Bounds from closed walks for the Hubbard model on the diamond lattice at n = 1

Spin-½ electrons move on an infinite three-dimensional lattice with sites A and B in each cell. Each cell's bonds, with the far end's cell offset in brackets, are A–B, B–A(1,0,0), B–A(0,1,0), B–A(0,0,1). Each site has four bonds.

  H = −Σ_bonds t T_ij + Σ_sites U d_i,

with T_ij = Σ_σ (c†_iσ c_jσ + h.c.), n_i = n_i↑ + n_i↓ and d_i = n_i↑ n_i↓. Here t = 1 and U = 2. There is n = 1 electron per site, and e is the ground-state energy per site. What do closed walks prove about e and ⟨d⟩?

Bounds are rounded outwards (lower ones down, upper ones up). Gaps come from the printed bounds, as does the percentage after “at least”, which is rounded down.

The Langer–Mattis bound. The lattice is bipartite, with A on one side and B on the other, so averaging over particle–hole conjugation makes every ⟨n_iσ⟩ = ½. Then b_iσ = (2n_i,−σ − 1)c_iσ has {b, b†} = 1 and ⟨{c, b†}⟩ = 0, so c and b obey Pauli's principle as two orbitals would. Since d = (c†b + b†c)/4 + n_σ/2, H is quadratic in them apart from U/4 per site, and a level ε of the hopping matrix gives the block [[ε, 0.25], [0.25, 0]] for each spin. Filling the negative levels gives
  e ≥ 0.5 − avg √(ε² + 0.25),
where avg is the mean over that matrix's spectrum. The Fermi sea in a staggered magnetic field ±Δ has ⟨d_i⟩ = ¼ − m_i², m_i being its staggered shift of ⟨n_i↑⟩. With |U|m² ≥ 2Δm − Δ²/|U|,
  e ≤ 0.5 + Δ²/2 − avg √(ε² + Δ²).

At wave vector k the levels solve ε² − 4 − 2 cos k₁ − 2 cos k₂ − 2 cos k₃ − 2 cos(k₁ − k₃) − 2 cos(k₁ − k₂) − 2 cos(k₂ − k₃) = 0. Let w count the walks of j steps to each site. Then Σw², averaged over the start, is M_2j = avg ε^2j.
  From A (and likewise B), by j:
    1: 1 on B(−1,0,0), B(0,−1,0), B(0,0,−1), B. Σw² = 4.
    2: 4 on A; 1 on A(−1,0,0), A(−1,0,1), A(−1,1,0), A(0,−1,0), A(0,−1,1), A(0,0,−1), A(0,0,1), A(0,1,−1), A(0,1,0), A(1,−1,0), A(1,0,−1), A(1,0,0). Σw² = 28.
    3: 7 on 4 sites; 2 on 12 sites; 1 on 12 sites. Σw² = 256.
    4: 28 on A; 12 on 12 sites; 4 on 6 sites; 2 on 24 sites; 1 on 12 sites. Σw² = 2716.
    5: 64 on 4 sites; 30 on 12 sites; 17 on 12 sites; 6 on 16 sites; 3 on 24 sites; 2 on 12 sites; 1 on 12 sites. Σw² = 31504.
    6: 256 on A; 141 on 12 sites; 72 on 6 sites; 42 on 24 sites; 24 on 12 sites; 9 on 24 sites; 6 on 8 sites; 3 on 48 sites; 1 on 12 sites. Σw² = 387136.
So M_2 = 4, M_4 = 28, M_6 = 256, M_8 = 2716, M_10 = 31504 and M_12 = 387136.

In x = ε², the square root has negative even derivatives and positive odd ones. So Gauss's quadrature overestimates its mean, and Radau's, with an extra node at x = 0, underestimates it.
  One Gauss node, at M_2: e ≥ 0.5 − √(4 + 0.25) ≥ −1.5616.
  One Radau node, at M_4/M_2 = 7 with weight M_2²/M_4 = 4/7, and Δ = 0.5: 0.5 + 0.125 − (3/7) × 0.5 − (4/7)√(7 + 0.25) gives e ≤ −1.1279.
More nodes are zeros of the orthogonal polynomials P_(j+1) = εP_j − a_j P_(j−1), with a_j = 4, 3, 5, 3.4, 371/85, 23635/6307. Each sum is of weight × square root, and its bound is certified from unrounded values.
  Gauss, to M_6: x² − 12x + 20 = 0 at 2.00000 and 10.00000; 0.75000 × 1.50000 + 0.25000 × 3.20156 ≈ 1.92539, so e ≥ −1.4254.
  Radau, to M_8, Δ = 0.36: 5x² − 77x + 219 = 0 at 3.76427 and 11.63573; 0.23288 × 0.36000 + 0.62581 × 1.97329 + 0.14131 × 3.43006 ≈ 1.80344, so e ≤ −1.2386.
  Gauss, to M_10: 17x³ − 336x² + 1635x − 1484 = 0 at 1.17411, 5.82348 and 12.76711; 0.51923 × 1.19336 + 0.39571 × 2.46444 + 0.08506 × 3.60792 ≈ 1.90172, so e ≥ −1.4018.
  Radau, to M_12, Δ = 0.27: 371x³ − 8723x² + 57092x − 93281 = 0 at 2.46478, 7.56767 and 13.47969; 0.15203 × 0.27000 + 0.53929 × 1.59301 + 0.25206 × 2.76416 + 0.05662 × 3.68138 ≈ 1.80532, so e ≤ −1.2688.
Walks of 16 steps give −1.3946 ≤ e ≤ −1.2815, and of 24 steps give −1.3911 ≤ e ≤ −1.2914, and of 32 steps give −1.3905 ≤ e ≤ −1.2949, in <0.1 s. By Radau's rule the lower formula is at most −1.3900.

Anderson's bound instead spreads one cell of H − μN over equivalent terms of an operator h on the sites A000 B000 A001 B001 A010 A100, numbered from 1, and takes its lowest level over all particle numbers. Sites are named by position, so B100 is site B of cell (1,0,0). The best weights, at μ = 1, round to
  h = −3(T_12 + T_25 + T_26)/3 − T_23 + 4 d_2 − 2 n_2.
With 0, 1, 2, … electrons the lowest levels are about 0.00, −3.24, −5.123, −5.123, −5.123, −5.123, −5.123, −5.123, −5.123, −5.123, −5.123, −3.24, 0.00. The proved minimum gives e ≥ [−5.1232 + 1 × 2]/2 = −1.5616.
Below, U varies, and the best bounds' gap is relative to |upper bound|.
U | Langer–Mattis | cluster | upper bound | gap
0.5 | −1.6824 | −1.8790 | −1.6678 | 0.88%
1 | −1.5750 | −1.7656 | −1.5432 | 2.1%
2 | −1.3905 | −1.5616 | −1.2949 | 7.4%
4 | −1.1114 | −1.2361 | −0.8645 | 29%
8 | −0.7694 | −0.8103 | −0.4788 | 61%
The cluster is better in no row. At large U the two formulas tend to −8/|U| and −4/|U|.

At U = 2, a Hartree–Fock state with no appreciable local spins and about equal densities on all sites improves the upper bound to −1.2977, so at least 2% of the gap between the two 32-step bounds lies on the upper side. Thus −1.3905 ≤ e ≤ −1.2977. The lower bound comes from walks of 32 steps, by a separate certificate that is not shown. Since e is concave in U with slope ⟨d⟩, the chord to U = 4 gives ⟨d⟩ ≥ (−1.1114 + 1.2977)/2 ≥ 0.093, and that to U = 0 gives ⟨d⟩ ≤ (−1.2977 + 1.8014)/2 ≤ 0.252, no better than the obvious ¼. The bound −1.8014 at U = 0 is from the same Gauss rule. Uncertified, the lower formula's slope is 0.167, and the best trial state has 0.250.